Raising a lower bound with T1 and T2 operators, a few at a time: one C=N bond and one C–N σ bond of guanidine with its C–N4–H9 angle at 105°

Guanidine (CH₅N₃, SMILES NC(N)=N, with its heavy atoms numbered from the left), with its C–N4–H9 angle set to 105°. Bond lengths in Å: N1–C 1.39; C–N4 1.27. We keep 6 electrons in 6 atom-centred combinations of RHF/cc-pVDZ orbitals, and freeze the other 26. They are 1 = sp(C→N4), 2 = sp(N4→C), 3 = sp(N1→C), 4 = sp(C→N1), 5 = p(C), 6 = p(N4).

Let a_p and b_p remove an up and a down electron from orbital p, and E_pq = a_p†a_q + b_p†b_q. Then H = Σ h_pq E_pq + ½ Σ (pq|rs) (E_pq E_rs − δ_qr E_ps) is defined by these rounded integrals, with h_pq = h_qp and (pq|rs) = (qp|rs) = (rs|pq). Any others are set to zero. That can drop small repulsion integrals. With that and the rounding, this H is only a model of the active space. Energies are in millihartree.
h11 = −2978, h22 = −3038, h33 = −2480, h44 = −2836, h55 = −2559, h66 = −2550, h12 = −728, h13 = −38, h14 = −115, h15 = −1, h16 = −1, h23 = −75, h24 = 36, h25 = −2, h26 = −2, h34 = −563, h35 = −8, h36 = −5, h45 = −13, h46 = −3, h56 = −174
(11|11) = 845, (11|22) = 597, (11|33) = 390, (11|44) = 656, (11|55) = 628, (11|66) = 446, (22|22) = 996, (22|33) = 283, (22|44) = 419, (22|55) = 426, (22|66) = 708, (33|33) = 944, (33|44) = 554, (33|55) = 410, (33|66) = 254, (44|44) = 831, (44|55) = 611, (44|66) = 340, (55|55) = 603, (55|66) = 354, (66|66) = 676
(12|12) = 19, (13|13) = 7, (14|14) = 57, (15|15) = 81, (16|16) = 6, (24|24) = 9, (25|25) = 3, (26|26) = 79, (34|34) = 17, (35|35) = 3, (36|36) = 2, (45|45) = 61, (46|46) = 2, (56|56) = 8
(11|12) = 36, (11|13) = 29, (11|24) = −3, (11|34) = −9, (11|45) = 5, (11|46) = −2, (11|56) = 8, (22|12) = 20, (22|13) = 19, (22|14) = 4, (22|23) = −4, (22|24) = −48, (22|34) = −10, (22|45) = 3, (22|56) = 9, (33|12) = −4, (33|13) = −36, (33|14) = 11, (33|15) = 2, (33|24) = 20, (33|34) = 17, (33|36) = 3, (33|45) = 4, (33|56) = −19, (44|12) = −3, (44|13) = 2, (44|14) = 6, (44|23) = 2, (44|24) = 30, (44|34) = 29, (44|45) = 3, (44|46) = −3, (44|56) = −14, (55|12) = 9, (55|13) = 13, (55|24) = 11, (55|45) = 4, (55|56) = −4, (66|13) = 11, (66|14) = 9, (66|23) = −3, (66|24) = −30, (66|34) = −7, (66|45) = 2, (66|56) = 3
(12|13) = 3, (12|14) = 3, (12|24) = −4, (12|56) = 8, (13|14) = −7, (13|24) = −2, (13|34) = −3, (13|56) = 2, (14|24) = −6, (14|34) = 5, (14|56) = 3, (15|16) = 13, (15|25) = 6, (15|26) = 25, (15|35) = 2, (15|45) = 36, (15|46) = −3, (16|25) = 4, (16|26) = 8, (16|45) = 4, (24|34) = 3, (24|56) = −3, (25|26) = 8, (25|45) = 4, (26|36) = −2, (26|45) = 6, (26|46) = −4, (35|36) = −2, (35|45) = −2, (36|45) = 2, (45|46) = −5

E₀ is the lowest energy of this finite-basis H for 6 electrons with total spin 0. ⟨H⟩ is linear in the moments γ_pq = ⟨E_pq⟩ and Γ(pq|rs) = ⟨E_pq E_rs⟩ − δ_qr γ_ps, the spin-free one- and two-electron reduced density matrices (RDMs). As H is real, we can take the state to be real, with γ_pq = γ_qp and Γ(pq|rs) = Γ(rs|pq) = Γ(qp|sr). Minimizing ⟨H⟩ over all values of the moments that meet a chosen set of necessary conditions is a semidefinite program, and gives a lower bound (the variational 2-RDM method, or bootstrap).

Our operators are the excitations E_pq, the triplet excitations M_pq = √6 b_p†a_q, the singlet pairs S_pq = b_q a_p + b_p a_q, the triplet pairs T_pq = √6 a_q a_p, the hole pairs S† and T†, and c_p = √2 a_p and c†. The square roots only clear fractions. Averaging a state over all directions of its spin leaves γ and Γ unchanged, so we always do so, for trial states too. Then γ and Γ determine the averages of our operators' products, through ⟨a_p†a_q⟩ = γ_pq/2, ⟨a_p†b_r†b_s a_q⟩ = [2Γ(pq|rs) + Γ(ps|rq)]/6 and ⟨a_p†a_r†a_s a_q⟩ = [Γ(pq|rs) − Γ(ps|rq)]/6, and the same with a and b exchanged.

The N-representability conditions that we impose are:
- Sum rules, two for the number of electrons and one for the total spin: Σ γ_pp = 6, Σ_r Γ(pq|rr) = 5γ_pq and Σ_r Γ(pr|rq) = −γ_pq.
- The square O†O has ⟨O†O⟩ ≥ 0 for every real combination O of the operators in a chosen basis, so that their moment matrix ⟨A†B⟩ is positive semidefinite. It has a block for each type of operator, and the constant 1 counts as type E. Complete blocks give the P (S, T), Q (S†, T†) and G (E, M) conditions.

For a cubic operator O, the three-body terms cancel in the anticommutator {O†, O} = O†O + OO†, which we take as its square. So ⟨{O†, O}⟩ ≥ 0 is one more condition on the same moments (Erdahl). Cubic operators in the basis get blocks of their own, with entries ⟨{A†, B}⟩. The blocks Ec and Ma hold the products E_pq c_r (spin 1/2) and M_pq a_r (spin 3/2), and if complete they give the T2 condition. Sc and Ta hold S_pq c_r (spin 1/2) and T_pq a_r (spin 3/2), and give T1. Not all are independent, as S_pq c_r + S_qr c_p + S_rp c_q = 0. As in the T2′ condition, block Ec can also take linear operators L′ and L″, through ⟨(O + L′)†(O + L′) + (O + L″)(O + L″)†⟩ ≥ 0.

This H is small enough to diagonalize, so we do that first. To make a trial state, we take the main kets of the exact lowest state, and optimize and round their amplitudes. This trial state, which we don't normalize, gives an upper bound. In its kets, pq creates the singlet pair a_p†b_q† + a_q†b_p†, and pp creates a_p†b_p†.
ψ = 200|12 34 66⟩ + 197|12 33 66⟩ + 194|11 33 66⟩ + 188|11 34 66⟩ + 186|12 33 56⟩ + 184|12 34 56⟩ + 182|22 34 56⟩ + 179|22 33 56⟩ + 167|22 34 66⟩ + 160|22 33 66⟩ + 149|12 44 66⟩ + 143|11 33 56⟩ + 135|11 34 56⟩ + 135|11 44 66⟩ + 133|22 44 56⟩ + 130|22 44 66⟩ + 128|12 44 56⟩ + 109|22 33 55⟩ + 104|22 34 55⟩ + 91|11 44 56⟩ + 90|12 33 55⟩ + 82|12 34 55⟩ + 73|22 44 55⟩ + 59|11 33 55⟩ + 56|12 44 55⟩ + 52|11 34 55⟩ + 34|11 44 55⟩ + 12|15 26 33⟩ + 12|15 26 34⟩ − 10|11 22 33⟩ − 9|11 22 34⟩ + 9|15 26 44⟩ − 8|13 22 66⟩ − 8|14 22 66⟩ − 7|11 22 44⟩ + 7|11 24 66⟩ + 7|12 36 45⟩ + 7|22 36 45⟩ − 6|14 33 56⟩ − 6|33 55 66⟩ − 6|34 55 66⟩ + 5|11 23 66⟩ + 5|11 36 45⟩ − 5|33 44 66⟩ − 5|44 55 66⟩ − 4|11 55 66⟩ − 4|12 55 66⟩ − 4|14 33 66⟩ − 4|16 35 44⟩ + 4|26 33 45⟩ − 3|11 22 56⟩ + 3|11 26 35⟩ + 3|13 55 66⟩ − 3|14 22 56⟩ + 3|14 23 56⟩ + 3|14 23 66⟩ − 3|14 33 55⟩ − 3|15 33 46⟩ + 3|23 55 66⟩ − 3|26 35 44⟩ − 3|33 44 56⟩ − 2|11 25 46⟩ + 2|15 22 36⟩ − 2|24 33 55⟩
Its energy is U ≈ −12057.893, and its correlation energy, counted from the determinant of its most occupied natural orbitals, is 57. The orbitals hold 0.93, 1.07, 1.15, 0.85, 0.71 and 1.29 electrons. By the gap we mean U minus the lower bound, and by a gain or loss a rise or fall of the lower bound. We also use E₀ to judge our progress and decide when to stop.

We start with every linear and quadratic operator in the basis. The bound is then −12062.29.

At each step we look for single operators or small groups that would rule out the current minimizer, and shortlist them, mainly by cheap estimates that use ψ. We try each candidate by solving again, and keep the one that raises the bound most per operator. Those that we show or work through are picked afterwards: the winner, and a sample that favours large gains and violations. Choices are made before rounding, and ties or very near ties are broken arbitrarily. Gains, losses and computed bounds follow from the rounded gaps, so a very small gain or loss shows as zero. Moments, matrix entries, weights and other diagnostics are each rounded from unrounded values, so they can disagree in the last digits, or show as zero when small. Numbers are computed in floating point unless they are called proved. Proved bounds are rounded outwards, and the windows between them come from the printed numbers, as do percentages. By the minimizer we mean the optimal moments, taken near their analytic centre if they aren't unique.

In tables, O combines the new operators, and perhaps some already in the basis, so that its square has a negative average at the minimizer.

Steps 1 and 2, showing only what we keep:
step | gap | add | O | ⟨{O†, O}⟩ | in ψ | gain
1 | 4.40 | M23a5, M33a6, M44a6 | M44a6 + 0.96 M33a6 + 0.04 M23a5 | −0.0058 | 0.0029 | 0.26
2 | 4.14 | M33a5, M34a6, M44a5, M63a4, M65a6 | M33a5 + 0.8 M44a5 + 0.6 M63a4 + 0.6 M65a6 − 0.2 M34a6 | −0.010 | 0.0061 | 0.62

Step 3. The gap is 3.52. We try 30 candidates, and show 10.
(a) The minimizer has Γ(46|64) = −0.5354 (−0.5389 in ψ; coefficient 2 in ⟨H⟩, counting every term with this moment). For A = M63a4, B = M62a3 and C = M33a5,
⟨{A†, A}⟩ = 3γ66 + Γ(33|44) − 2Γ(33|66) − Γ(34|43) − Γ(36|63) − 2Γ(44|66) − Γ(46|64) = 0.0014
⟨{A†, B}⟩ = Γ(23|34) − Γ(24|33) + 2Γ(24|66) + Γ(26|64) = 0.053, ⟨{B†, B}⟩ = 3γ66 + Γ(22|33) − 2Γ(22|66) − Γ(23|32) − Γ(26|62) − 2Γ(33|66) − Γ(36|63) = 1.59
⟨{A†, C}⟩ = −Γ(35|46) − 2Γ(36|45) = −0.026, ⟨{B†, C}⟩ = 2Γ(25|36) + Γ(26|35) = 0.04, ⟨{C†, C}⟩ = 3γ33 − 3Γ(33|33) − Γ(33|55) − 2Γ(35|53) = 1.64
So O = A − 0.03B + 0.02C has ⟨{O†, O}⟩ = −0.00078, against 0.0014 in ψ.
Adding M62a3 gains 0.16.
(b) The minimizer has Γ(36|36) = −0.006 (−0.001 in ψ; coefficient 2 in ⟨H⟩) and Γ(46|64) = −0.5354 (−0.5389 in ψ; coefficient 2 in ⟨H⟩). For A = M63a4, B = M34a6, C = M43a6 and D = M33a6,
⟨{A†, A}⟩ = 3γ66 + Γ(33|44) − 2Γ(33|66) − Γ(34|43) − Γ(36|63) − 2Γ(44|66) − Γ(46|64) = 0.0014
⟨{A†, B}⟩ = 3Γ(36|36) = −0.0178, ⟨{B†, B}⟩ = 3γ33 − 2Γ(33|44) − 2Γ(33|66) − Γ(34|43) − Γ(36|63) + Γ(44|66) − Γ(46|64) = 1.2254
⟨{A†, C}⟩ = −3Γ(46|46) = 0.0120, ⟨{B†, C}⟩ = −3Γ(34|34) = −1.2400, ⟨{C†, C}⟩ = 3γ44 − 2Γ(33|44) + Γ(33|66) − Γ(34|43) − Γ(36|63) − 2Γ(44|66) − Γ(46|64) = 1.4069
⟨{A†, D}⟩ = −3Γ(36|46) = 0.0032, ⟨{B†, D}⟩ = −3Γ(33|34) + Γ(34|66) − Γ(36|64) = 0.1807, ⟨{C†, D}⟩ = 3γ34 − 3Γ(33|34) − 2Γ(34|66) − Γ(36|64) = −0.6848, ⟨{D†, D}⟩ = 3γ33 − 3Γ(33|33) − Γ(33|66) − 2Γ(36|63) = 1.729
So O = A + 0.6B + 0.6C + 0.17D has ⟨{O†, O}⟩ = −0.0025, against 0.0042 in ψ.
Adding M43a6 gains 0.06.
Gains from other candidates: M14a5 → 0.04; M32a5 → 0.09; M42a6 → 0.08; M43a6 and M55a6 → 0.09; M51a3 → 0.13; M52a3 → 0.07; M52a4 → 0.14; T12a4 and T13a4 → 0.05.
We keep M62a3, which takes two electrons from sp(N4→C) and sp(N1→C) and puts one into p(N4).

The dual solution is a certificate: it writes ⟨H⟩ as the bound plus nonnegative terms, such as weighted squares. A term's slack is its value in ψ, so the slacks add up to the gap and show where the bound, or ψ, falls short. In a tight certificate, an operator's square can therefore have a large weight only if the operator nearly annihilates ψ. A certificate's split into squares isn't unique, so squares that we quote in different places can come from different splits.

Step 4. The gap is 3.36. We try 48 candidates, and show 11.
Terms with most slack, taking at most one from each block: the square of E33 − 0.95 E22 + 0.93 E44 − 0.77 E11 + … with weight 107 has 0.6; the square of M63a4 + 0.66 M44a6 + 0.66 M33a6 + 0.39 M33a5 + … with weight 93 has 0.28.
(a) The minimizer has Γ(66|66) = 0.722 (0.726 in ψ) and Γ(12|65) = 1.002 (0.998 in ψ; coefficient 16 in ⟨H⟩). For A = S66c1, B = S56c2 and C = S66c2,
⟨{A†, A}⟩ = 8 − 4γ11 − 8γ66 + 4Γ(11|66) + 4Γ(66|66) = 1.8967
⟨{A†, B}⟩ = 2Γ(12|65) = 2.0049, ⟨{B†, B}⟩ = 4 − 2γ22 − 2γ55 − 2γ66 + Γ(22|55) + Γ(22|66) + 2Γ(55|66) + 2Γ(56|65) = 2.268
⟨{A†, C}⟩ = −4γ12 + 4Γ(12|66) = 1.169, ⟨{B†, C}⟩ = −4γ56 + 2Γ(22|56) + 4Γ(56|66) = 0.870, ⟨{C†, C}⟩ = 8 − 4γ22 − 8γ66 + 4Γ(22|66) + 4Γ(66|66) = 1.552
So O = A − 0.76B − 0.3C has ⟨{O†, O}⟩ = −0.0058, against 0.0060 in ψ.
Adding S56c2, S66c1 and S66c2 gains 0.04, though none of them helps alone.
(b) The minimizer has Γ(56|65) = 0.5649 (0.5624 in ψ; coefficient 8 in ⟨H⟩) and Γ(16|25) = 0.0172 (0.0152 in ψ; coefficient 8 in ⟨H⟩). For A = M61a2, B = M65a6, C = M23a5 and D = M33a5,
⟨{A†, A}⟩ = 3γ66 + Γ(11|22) − 2Γ(11|66) − Γ(12|21) − Γ(16|61) − 2Γ(22|66) − Γ(26|62) = 0.00274
⟨{A†, B}⟩ = Γ(15|26) − Γ(16|25) = −0.00377, ⟨{B†, B}⟩ = 3γ66 − Γ(55|66) − 2Γ(56|65) − 3Γ(66|66) = 0.00647
⟨{A†, C}⟩ = 0, ⟨{B†, C}⟩ = Γ(23|66) + 2Γ(26|63) = −0.035, ⟨{C†, C}⟩ = 3γ22 − 2Γ(22|33) − 2Γ(22|55) − Γ(23|32) − Γ(25|52) + Γ(33|55) − Γ(35|53) = 1.35
⟨{A†, D}⟩ = 0, ⟨{B†, D}⟩ = Γ(33|66) + 2Γ(36|63) = −0.045, ⟨{C†, D}⟩ = 3γ23 − 3Γ(23|33) − 2Γ(23|55) − Γ(25|53) = −0.01, ⟨{D†, D}⟩ = 3γ33 − 3Γ(33|33) − Γ(33|55) − 2Γ(35|53) = 1.64
So O = A + 0.8B + 0.02C + 0.02D has ⟨{O†, O}⟩ = −0.00052, against 0.0016 in ψ.
Adding M61a2 gains 0.09.
Gains from other candidates: M32a5 → 0.08; M34a5 → 0.03; M43a6 → 0.06; M43a6 and M55a6 → 0.09; M51a4 → 0.04; M61a3 → 0.03; M64a5 → 0.02; T12a5, T12a6 and T23a5 → 0.06; T14a6, T34a5 and T34a6 → 0.06.
We keep M61a2, which takes two electrons from sp(C→N4) and sp(N4→C) and puts one into p(N4). The new certificate has M61a2 in the square of M61a2 + 0.95 M65a6 + 0.67 M33a5 + 0.47 M44a5 + …, with weight 39.

Step 5. The gap is 3.27. We try 48 candidates, and show 4.
The off-diagonal moments that lower the minimizer's energy most, relative to ψ, are Γ(15|54) = −0.014 (−0.003 in ψ; coefficient 72 in ⟨H⟩), Γ(14|41) = −0.407 (−0.398 in ψ; coefficient 57 in ⟨H⟩), Γ(15|45) = −0.008 (−0.002 in ψ; coefficient 72 in ⟨H⟩) and Γ(14|14) = −0.012 (−0.004 in ψ; coefficient 57 in ⟨H⟩).
Gains from some candidates: M42a6 → 0.05; M43a6 → 0.07; M53a4 → 0.09; S56c2, S66c1 and S66c2 → 0.07.
A larger group can help where its members can't. So when progress is slow, we may also add many of a block's operators at once, and repeatedly drop those that the certificate needs least. Of the groups along the way that are small enough for one step (never over 14) and keep over 15% of the gain that the pruning starts with, we take the one that gains most per operator. Blocks that are hardly violated or lack fewer than four operators are left out. A dash means that the operators added gain too little to be worth pruning, or that pruning left no such group. In blocks Ec, Ma and Sc the pruning starts from only 64 of the missing operators.
block | lowest eigenvalue if complete | missing operators | gain from all | group left by pruning | its gain | per operator
Ec | −0.023 | 228 | 2.75 | – | – | –
Ma | −0.016 | 80 | 2.10 | M23a4, M31a3, M41a4, M42a3, M42a4, M51a2, M51a5, M51a6, M52a3, M52a5, M52a6, M61a3, M61a6, M62a5 | 0.51 | 0.036
Sc | −0.020 | 90 | 2.20 | S14c2, S14c3, S23c4, S24c1, S33c1, S44c1, S45c6, S46c5, S55c1, S55c2, S55c3, S56c2, S66c1, S66c3 | 0.37 | 0.026
Ta | −0.0063 | 20 | 0.44 | T14a6, T23a5, T34a5 | 0.13 | 0.043
We keep M53a4, which takes two electrons from sp(N1→C) and sp(C→N1) and puts one into p(C).

Step 6. The gap is 3.18. We try 48 candidates, and show 9.
Slack in each block or other part of the certificate, leaving out any that rounds to zero: E 1.75, M 0.35, S 0.15, S† 0.32, T 0.05, T† 0.06, Ma 0.50.
The minimizer has Γ(13|31) = −0.521 (−0.530 in ψ; coefficient 7 in ⟨H⟩) and γ24 = −0.0018 (0.0006 in ψ; coefficient 72 in ⟨H⟩). For A = T13a4, B = T12a4 and C = T12a3,
⟨{A†, A}⟩ = 6 − 3γ11 − 3γ33 − 3γ44 + Γ(11|33) + Γ(11|44) − Γ(13|31) − Γ(14|41) + Γ(33|44) − Γ(34|43) = 0.0020
⟨{A†, B}⟩ = −3γ23 + Γ(11|23) − Γ(12|31) + Γ(23|44) − Γ(24|43) = 0.0041, ⟨{B†, B}⟩ = 6 − 3γ11 − 3γ22 − 3γ44 + Γ(11|22) + Γ(11|44) − Γ(12|21) − Γ(14|41) + Γ(22|44) − Γ(24|42) = 0.003
⟨{A†, C}⟩ = 3γ24 − Γ(11|24) + Γ(12|41) + Γ(23|34) − Γ(24|33) = −0.0024, ⟨{B†, C}⟩ = −3γ34 + Γ(11|34) − Γ(13|41) + Γ(22|34) − Γ(23|42) = 0.0024, ⟨{C†, C}⟩ = 6 − 3γ11 − 3γ22 − 3γ33 + Γ(11|22) + Γ(11|33) − Γ(12|21) − Γ(13|31) + Γ(22|33) − Γ(23|32) = 0.004
So O = A − 0.9B + 0.6C has ⟨{O†, O}⟩ = −0.0070, against 0.0032 in ψ.
Adding T12a3, T12a4 and T13a4 gains 0.04, though none of them helps alone.
Other candidates:
add | O | ⟨{O†, O}⟩ | in ψ | gain
M21a5 | M63a4 − 0.7 M61a2 − 0.6 M65a6 + 0.35 M53a4 − 0.024 M62a3 + 0.013 M21a5 | −0.000057 | 0.0016 | 0.03
M51a3 | M33a6 + M44a6 + 0.8 M53a4 − 0.19 M51a3 − 0.18 M62a3 | −0.0017 | 0.0074 | 0.08
M34a5 | M63a4 + 0.5 M53a4 − 0.1 M34a5 − 0.09 M44a6 − 0.04 M34a6 − 0.03 M62a3 | −0.00041 | 0.0019 | 0.08
M41a6 | M44a6 + 0.97 M33a6 + 0.5 M63a4 + 0.03 M23a5 + 0.02 M41a6 − 0.015 M44a5 | −0.00025 | 0.0024 | 0.04
M43a6 | M63a4 + 0.85 M33a6 + 0.8 M34a6 + 0.8 M43a6 + 0.64 M44a6 + 0.04 M23a5 | −0.0083 | 0.0070 | 0.05
M51a4 | M63a4 − 0.6 M61a2 − 0.5 M65a6 + 0.4 M53a4 − 0.03 M62a3 − 0.02 M51a4 | −0.00027 | 0.0017 | 0.06
M52a3 | M63a4 − 0.5 M61a2 + 0.4 M53a4 − 0.4 M65a6 − 0.03 M62a3 − 0.02 M52a3 | −0.00030 | 0.0014 | 0.07
S56c2, S66c1, S66c2 | S66c1 − 0.75 S56c2 − 0.33 S66c2 | −0.0062 | 0.0052 | 0.04
We keep M51a3, which takes two electrons from sp(C→N4) and sp(N1→C) and puts one into p(C).

Step 7. The gap is 3.10. We try 31 candidates, and show 7.
The minimizer has Γ(36|36) = −0.0048 (−0.0014 in ψ; coefficient 2 in ⟨H⟩) and Γ(46|64) = −0.5361 (−0.5389 in ψ; coefficient 2 in ⟨H⟩). For A = M63a4, B = M34a6, C = M43a6 and D = M33a6,
⟨{A†, A}⟩ = 3γ66 + Γ(33|44) − 2Γ(33|66) − Γ(34|43) − Γ(36|63) − 2Γ(44|66) − Γ(46|64) = 0.0022
⟨{A†, B}⟩ = 3Γ(36|36) = −0.0144, ⟨{B†, B}⟩ = 3γ33 − 2Γ(33|44) − 2Γ(33|66) − Γ(34|43) − Γ(36|63) + Γ(44|66) − Γ(46|64) = 1.2273
⟨{A†, C}⟩ = −3Γ(46|46) = 0.0060, ⟨{B†, C}⟩ = −3Γ(34|34) = −1.2404, ⟨{C†, C}⟩ = 3γ44 − 2Γ(33|44) + Γ(33|66) − Γ(34|43) − Γ(36|63) − 2Γ(44|66) − Γ(46|64) = 1.4057
⟨{A†, D}⟩ = −3Γ(36|46) = 0.0089, ⟨{B†, D}⟩ = −3Γ(33|34) + Γ(34|66) − Γ(36|64) = 0.1782, ⟨{C†, D}⟩ = 3γ34 − 3Γ(33|34) − 2Γ(34|66) − Γ(36|64) = −0.6807, ⟨{D†, D}⟩ = 3γ33 − 3Γ(33|33) − Γ(33|66) − 2Γ(36|63) = 1.726
So O = A + 0.7B + 0.7C + 0.2D has ⟨{O†, O}⟩ = −0.0031, against 0.0052 in ψ.
Adding M43a6 gains 0.05.
Other candidates:
add | O | ⟨{O†, O}⟩ | in ψ | gain
M32a6 | M61a2 + 0.74 M65a6 − 0.7 M63a4 − 0.68 M44a6 − 0.65 M33a6 + 0.03 M32a6 | −0.00014 | 0.0027 | 0.03
M34a5 | M63a4 − 0.37 M44a6 − 0.29 M33a6 − 0.1 M34a5 − 0.04 M34a6 + 0.03 M51a3 | −0.00052 | 0.0018 | 0.10
M41a6 | M61a2 + 0.8 M65a6 − 0.7 M44a6 − 0.7 M63a4 − 0.67 M33a6 − 0.03 M41a6 | −0.00014 | 0.0029 | 0.03
M52a3 | M63a4 + 0.13 M51a3 + 0.09 M62a3 − 0.04 M52a3 − 0.01 M44a5 | −0.00044 | 0.0013 | 0.02
T25a6, T35a6 | T25a6 + 0.9 T35a6 | −0.0028 | 0.0022 | 0.01
T25a6, T35a6, T45a6 | T25a6 + T35a6 + 0.7 T45a6 | −0.0084 | 0.0041 | 0.03
We keep M34a5, which takes two electrons from sp(C→N1) and p(C) and puts one into sp(N1→C).

Step 8. The gap is 3.00. We try 48 candidates, and show 5.
add | O | ⟨{O†, O}⟩ | in ψ | gain
M12a5, M43a6, M55a6 | M55a6 − 0.55 M34a6 − 0.55 M43a6 − 0.14 M33a6 − 0.04 M12a5 | −0.0034 | 0.0050 | 0.07
M42a6 | (no short one found with round coefficients and a sizeable violation) | – | – | 0.07
M43a5 | M43a5 − 0.9 M44a5 + 0.8 M34a5 − 0.7 M33a5 − 0.2 M44a6 | −0.0048 | 0.0029 | 0.03
M43a6 | M34a6 + 0.8 M43a6 + 0.7 M63a4 − 0.6 M65a6 − 0.2 M33a5 + 0.2 M33a6 | −0.0036 | 0.0055 | 0.03
T15a6, T25a6, T35a6 | T35a6 + 0.8 T15a6 + 0.7 T25a6 | −0.0068 | 0.0030 | 0.03
We keep M42a6, which takes two electrons from sp(N4→C) and p(N4) and puts one into sp(C→N1).

Step 9. The gap is 2.933. We try 48 candidates, and show 6.
add | O | ⟨{O†, O}⟩ | in ψ | gain
M43a5 | M43a5 − 0.9 M44a5 + 0.8 M34a5 − 0.7 M33a5 − 0.2 M44a6 | −0.0043 | 0.0029 | 0.031
M43a6 | M34a6 + 0.77 M43a6 − 0.7 M33a5 − 0.5 M65a6 − 0.47 M44a5 + 0.2 M33a6 | −0.0030 | 0.0043 | 0.028
M43a6, M55a6 | M34a6 − M55a6 + 0.8 M43a6 − 0.2 M33a5 + 0.2 M33a6 | −0.0053 | 0.0081 | 0.051
M64a5 | (no short one found with round coefficients and a sizeable violation) | – | – | 0.046
T12a4, T13a4, T23a4 | T12a4 + 0.8 T23a4 − 0.6 T13a4 | −0.0066 | 0.0030 | 0.036
T12a4, T13a5, T23a4 | T23a4 + 0.9 T12a4 + 0.02 T13a5 | −0.0044 | 0.0039 | 0.022
We keep M64a5, which takes two electrons from sp(C→N1) and p(C) and puts one into p(N4).

Step 10. The gap is 2.887. We try 49 candidates, and show 6.
Gains from some candidates: M21a5 → 0.029; M31a2 and M41a2 → 0.010; M43a5 → 0.031; M43a6 → 0.023; T12a3, T12a4 and T13a4 → 0.034; T15a6 and T35a6 → 0.021.
We again add many operators at once and prune them. In blocks Ec, Ma and Sc the pruning starts from only 64 of the missing operators.
block | lowest eigenvalue if complete | missing operators | gain from all | group left by pruning | its gain | per operator
Ec | −0.015 | 228 | 2.368 | – | – | –
Ma | −0.014 | 75 | 1.715 | M51a4, M51a5, M51a6, M52a6, M61a3, M62a5 | 0.265 | 0.044
Sc | −0.016 | 90 | 1.819 | – | – | –
Ta | −0.0050 | 20 | 0.238 | T12a4, T12a5, T12a6, T13a6, T14a6, T23a4, T23a5, T25a6, T34a6, T35a6, T45a6 | 0.195 | 0.018
We keep M51a4, M51a5, M51a6, M52a6, M61a3 and M62a5.

Step 11. The gap is 2.622. We try 50 candidates, and show 6.
Gains from some candidates: M21a2, M31a3 and M32a4 → 0.063; M43a5 → 0.012; M43a6 → 0.006; M54a6 → 0.017; M63a5 → 0.029; T12a6, T14a5 and T24a5 → 0.062.
We again add many operators at once and prune them. In blocks Ec, Ma and Sc the pruning starts from only 64 of the missing operators.
block | lowest eigenvalue if complete | missing operators | gain from all | group left by pruning | its gain | per operator
Ec | −0.013 | 228 | 2.103 | – | – | –
Ma | −0.0094 | 69 | 1.450 | M21a2, M21a4, M23a4, M31a3, M41a3, M42a3, M43a4, M43a5, M51a2, M52a5, M53a5, M55a6, M63a5 | 0.496 | 0.038
Sc | −0.012 | 90 | 1.554 | – | – | –
Ta | −0.0031 | 20 | 0.150 | T12a6, T14a6, T34a5 | 0.045 | 0.015
We keep M21a2, M21a4, M23a4, M31a3, M41a3, M42a3, M43a4, M43a5, M51a2, M52a5, M53a5, M55a6 and M63a5.

Step 12. The gap is 2.126. We try 48 candidates, and show 6.
Terms with most slack: the square of E22 + 0.74 E66 + 0.62 E33 − 2.61 + … with weight 264 has 0.30; the square of M44a6 + 0.89 M33a6 − 0.75 M53a4 − 0.67 M33a5 + … with weight 39 has 0.18.
Off the diagonal, the energy is lowered most by Γ(15|54) = −0.011 (−0.003 in ψ; coefficient 72 in ⟨H⟩), Γ(14|41) = −0.406 (−0.398 in ψ; coefficient 57 in ⟨H⟩) and Γ(15|45) = −0.007 (−0.002 in ψ; coefficient 72 in ⟨H⟩).
Gains from some candidates: M13a6 → 0.019; M21a3 → 0.019; M31a5 → 0.017; M41a4 → 0.025; M45a6 → 0.043; T12a3, T12a4 and T13a4 → 0.007.
We again add many operators at once and prune them. In blocks Ec and Sc the pruning starts from only 64 of the missing operators.
block | lowest eigenvalue if complete | missing operators | gain from all | group left by pruning | its gain | per operator
Ec | −0.0087 | 228 | 1.607 | – | – | –
Ma | −0.0055 | 56 | 0.954 | M11a2, M11a3, M12a3, M21a3, M42a4, M45a6, M54a6, M61a5, M61a6 | 0.362 | 0.040
Sc | −0.0088 | 90 | 1.058 | – | – | –
Ta | −0.0028 | 20 | 0.068 | – | – | –
We keep M45a6, which takes two electrons from p(C) and p(N4) and puts one into sp(C→N1).

Step 13. The gap is 2.083. We try 51 candidates, and show 6.
add | O | ⟨{O†, O}⟩ | in ψ | gain
M11a4, M21a3 | (no short one found with round coefficients and a sizeable violation) | – | – | 0.078
M13a4, M31a4 | M13a4 + 0.54 M31a4 + 0.54 M41a3 + 0.16 M31a3 | −0.0019 | 0.0036 | 0.075
M31a2, M41a2 | M41a2 + 0.9 M31a2 + 0.6 M45a6 | −0.0020 | 0.0047 | 0.031
M32a4 | M23a4 − 0.8 M32a4 − 0.58 M42a3 + 0.23 M31a3 + 0.22 M41a3 − 0.05 M21a4 | −0.0014 | 0.0045 | 0.005
M43a6 | M63a4 + 0.48 M43a6 + 0.46 M34a6 − 0.21 M44a6 + 0.086 M43a5 + 0.026 M51a3 | −0.00029 | 0.0024 | 0.017
T25a6, T35a6, T45a6 | T35a6 + 0.9 T25a6 + 0.7 T45a6 | −0.0035 | 0.0040 | 0.006
We keep M11a4 and M21a3.

Step 14. The gap is 2.005. We try 50 candidates, and show 7.
add | O | ⟨{O†, O}⟩ | in ψ | gain
M11a3, M13a4, M31a4 | (no short one found with round coefficients and a sizeable violation) | – | – | 0.132
M13a4, M31a4 | M13a4 + 0.53 M31a4 + 0.53 M41a3 + 0.16 M31a3 − 0.02 M11a4 | −0.0020 | 0.0033 | 0.081
M31a2, M35a6 | M31a2 + 0.8 M35a6 − 0.6 M45a6 + 0.03 M41a3 + 0.02 M11a4 | −0.0010 | 0.0027 | 0.018
M31a2, M41a2 | M31a2 + M41a2 + 0.6 M45a6 + 0.02 M41a3 | −0.0026 | 0.0050 | 0.027
M32a4, M35a6, M42a4 | M32a4 − 0.9 M35a6 + 0.7 M45a6 + 0.6 M42a3 − 0.39 M31a3 − 0.21 M42a4 | −0.0012 | 0.0062 | 0.056
T12a3, T12a4, T35a6 | T12a3 − 0.8 T12a4 + 0.7 T35a6 | −0.0024 | 0.0026 | 0.004
T12a3, T35a6, T45a6 | T35a6 + 0.7 T45a6 + 0.6 T12a3 | −0.0021 | 0.0023 | 0.004
We keep M11a3, M13a4 and M31a4.

Step 15, showing only what we keep:
step | gap | add | O | ⟨{O†, O}⟩ | in ψ | gain
15 | 1.873 | M32a3 | (no short one found with round coefficients and a sizeable violation) | – | – | 0.043

Step 16. The gap is 1.830. We try 48 candidates, and show 6.
Slack by part: E 0.88, M 0.05, S 0.11, S† 0.14, T† 0.04, Ma 0.61.
Gains from some candidates: M12a5 → 0.017; M13a6 → 0.020; M21a5 → 0.023; M31a2 and M41a2 → 0.019; M42a4 → 0.007; T25a6, T35a6 and T45a6 → 0.006.
We again add many operators at once and prune them. In blocks Ec and Sc the pruning starts from only 64 of the missing operators.
block | lowest eigenvalue if complete | missing operators | gain from all | group left by pruning | its gain | per operator
Ec | −0.0068 | 228 | 1.311 | – | – | –
Ma | −0.0042 | 49 | 0.658 | M11a2, M12a3, M12a4, M31a2, M32a4, M35a6, M41a6, M53a6, M54a6, M61a6 | 0.250 | 0.025
Sc | −0.0056 | 90 | 0.768 | – | – | –
Ta | −0.0024 | 20 | 0.042 | – | – | –
We keep M11a2, M12a3, M12a4, M31a2, M32a4, M35a6, M41a6, M53a6, M54a6 and M61a6.

At step 1 we also tried adding many operators at once and pruning them, but got no better small group. With 51 operators added, the bound is −12059.473 and the gap is 1.580. We stop here to keep the program small.

Gains from completing one block: Ec → 1.061; Ma → 0.408; Sc → 0.565; Ta → 0.028.
Completing every cubic block would leave a gap of 0.518.

To see which of the first 15 choices still matter, we take each out of the final basis in turn:
operators | gain when added | loss if removed now
M23a5, M33a6, M44a6 | 0.26 | 0.080
M33a5, M34a6, M44a5, M63a4, M65a6 | 0.62 | 0.264
M62a3 | 0.16 | 0.011
M61a2 | 0.09 | 0.051
M53a4 | 0.09 | 0.053
M51a3 | 0.08 | 0.013
M34a5 | 0.10 | 0.063
M42a6 | 0.07 | 0.043
M64a5 | 0.046 | 0.099
M51a4, M51a5, M51a6, M52a6, M61a3, M62a5 | 0.265 | 0.690
M21a2, M21a4, M23a4, M31a3, M41a3, M42a3, M43a4, M43a5, M51a2, M52a5, M53a5, M55a6, M63a5 | 0.496 | 0.806
M45a6 | 0.043 | 0.075
M11a4, M21a3 | 0.078 | 0.074
M11a3, M13a4, M31a4 | 0.132 | 0.121
M32a3 | 0.043 | 0.045

A cheaper search takes the candidate with the highest score per operator at each step, without trying the others. Let −v be the lowest eigenvalue that the candidate's block would have at the minimizer, and s the average in ψ of that eigenvector's square. To offset the factors √6, we divide the violations in blocks Ma and Ta by 1.5 before comparing them. From the same start, each score picks up to 13 operators, and stops sooner if it finds no candidate that fits. These are its picks, and the gap after each:
By the violation v: S25c6, S55c1, S55c2 and S66c1 → 4.24; S56c2 → 4.11; S13c2 and S23c1 → 4.09; S14c2 and S24c1 → 4.03; S22c1 → 3.99; S11c2 → 3.97; S22c4 → 3.93; S33c4 → 3.84.
By the relative violation v/(v + s): M63a4 → 4.37; M52a4 → 4.24; M53a4 → 4.22; M34a5 → 4.13; M24a5 → 4.08; T12a6 → 4.06; T12a5 → 4.02; T13a5 → 4.00; T14a5 → 3.87; T25a6 and T35a6 → 3.75; T23a4 → 3.73; T45a6 → 3.66.
By their product v²/(v + s): S25c6, S55c1, S55c2 and S66c1 → 4.24; S56c2 → 4.11; S33c6, S35c4, S44c6 and S45c3 → 3.98; S33c5 and S44c5 → 3.89; S26c4 → 3.74; S55c6 → 3.57.
The search above, which also tried larger groups, left 3.00 after 13 operators.

The sum-of-squares certificate for the conditions that we chose, rounded to rational numbers and verified in exact arithmetic, proves E₀ ≥ −12059.474. These are some of its main squares:
weight | operator | slack
479 | E22 + 0.55 E66 − 0.54 E21 − 1.65 + … | 0.26
96 | M43a4 + 0.43 M51a6 − 0.33 M52a5 + 0.25 M32a4 + … | 0.09
65 | M51a2 + 0.65 M55a6 − 0.54 M53a4 + 0.43 M43a5 + … | 0.07
57 | M21a2 + 0.7 M23a4 − 0.39 M62a5 − 0.24 M11a2 + … | 0.09
44 | M61a2 − 0.77 M33a5 − 0.66 M44a5 − 0.65 M53a4 + … | 0.09
34 | M31a2 + 0.5 M35a6 − 0.39 M41a3 − 0.38 M45a6 + … | 0.07
The operator E22 − 1.1 E21 takes an electron from the antibonding combination of sp(N4→C) and sp(C→N4), φ2 − 1.1φ1 (where φ_p is orbital p), which holds only 0.015 electrons. So its square averages to only 0.047 in ψ, against 1.6 for E22 alone.
To see why M51a6 and M52a5 go together, note that M51a6|12 34 66⟩ = M52a5|22 34 56⟩. These kets have amplitudes 200 and 182 in ψ, so they cancel in M51a6 − 1.1 M52a5. Its square averages to 0.17 in ψ, against 1.4 for M51a6 alone.
Note that (M33a5)†|12 34 66⟩ = −(M44a5)†|12 34 66⟩. So this ket of ψ is annihilated by the adjoint of M33a5 + M44a5. Its square averages to 0.003 in ψ, against 1.6 for M33a5 alone.

With the trial state, we have proved −12059.474 ≤ E₀ ≤ −12057.893, a window of 1.581, or 2.8% of ψ's correlation energy. Our earlier diagonalization gave E₀ ≈ −12058.342, so the lower bound is off by 1.132 and the upper by 0.449.